The spin of four strongly repelling electrons on an eight-dot piece of the triangular lattice

The dots, with one orbital each, lie on a triangular grid:

 1   2   3
       4   5   6
             7   8

The 11 nearest-neighbour bonds are 1–2–…–8, 2–4, 3–5, 5–7 and 6–8. The Hamiltonian is H = −t Σ hᵢⱼ + U Σ nᵢ↑nᵢ↓, where hᵢⱼ = Σσ (c†ᵢσ cⱼσ + h.c.) hops along a bond. Here t = 1, so energies are in units of t.

This finite Hubbard model holds four electrons, and E(S) is its lowest energy with total spin S. Which spin does the ground state have at large U, and from which U on can that be proved?

Each U that suffices for the proof is rounded up, as are bounds marked ≤. Ratios come from the printed numbers.

The one-electron levels are −3.02516, −2.08911, −0.62609, 0.37709, 1 (twice), 1.29819 and 2.06508. The fully polarized state fills the lowest four, for an energy of −5.3633 at any U. Let T be the hopping, P project on states with no doubly occupied dot, and Q = 1 − P. At U = ∞ only PTP is left.

S | multiplets in P | in Q | lowest of T | lowest of PTP
0 | 140 | 196 | −10.2285 | −6.6145
1 | 210 | 168 | −8.7655 | −6.3840
2 | 70 | 0 | −5.3633 | −5.3633

The singlet wins at U = ∞, and since that state feels no repulsion, its energy E* ≈ −6.6145 is an upper bound at every U. For another spin, let γ be the height of PTP above E*, and κ the depth of T below E*, so that Q(H − E*)Q ≥ U − κ. With B = QTP, the Schur complement shows that this spin lies above E* once U > κ + ‖B(PTP − E*)⁻¹B†‖, and more crudely once U > κ + ‖B‖²/γ. For S = 1 the crude value is about 2.1510 + 14.12/0.2305. Keeping all of QHQ gives the exact U at which the spin passes E*. Each value is rounded up and verified (0.1 s in all), and covers every larger U. S = 2 has no states in Q, and stays above E*.

S | κ | γ | ‖B‖² | U that suffices: crude | with the resolvent | with all of QHQ
1 | 2.1510 | 0.2305 | 14.12 | 63.5 | 51 | 45.5

So the ground state is a singlet for every U ≥ 45.5. The crude test asks for 1.40 times that, and the resolvent for 1.12 times. The singlet's own energy is lower at finite U, and an upper bound found at one U holds for all smaller U. Using it in place of E* extends the proof a step at a time.

from U | E(0) ≤ | first other spin to reach it | proved down to U
45.5 | −6.9465 | 1 | 16.7
16.7 | −7.4346 | 1 | 7.06
7.06 | −8.1731 | 1 | 2.06
2.06 | −9.3091 | none | 0

Together these prove S = 0 for all U ≥ 0. Uncertified values of E(S) − E*, for the spins that depend on U, are:

U | S = 0 | S = 1
1 | −3.118 | −1.831
2 | −2.716 | −1.572
5 | −1.903 | −1.045
10 | −1.229 | −0.603
20 | −0.703 | −0.252
50 | −0.304 | 0.020
100 | −0.155 | 0.122

Other electron numbers N < 8 go the same way. Near ties at U = ∞ are left undecided.

N | E* | other S | κ | γ | ‖B‖² | U with the resolvent | with all of QHQ
2 | −5.2330 (S = 0) | 1 | −0.1187 | 0.1187 | 0.00 | 0 | 0
3 | −6.2627 (S = 1/2) | 3/2 | −0.5223 | 0.5223 | 0.00 | 0 | 0
5 | −6.2483 (S = 1/2) | 3/2 | 2.1401 | 0.8689 | 14.04 | 16.9 | 12
5 | the same | 5/2 | −1.8850 | 1.8850 | 0.00 | 0 | 0
6 | −4.808 (S = 0 or 1, within 0.01) | – | – | – | – | – | –
7 | −2.750 (S = 1/2 or 3/2, within 0.01) | – | – | – | – | – | –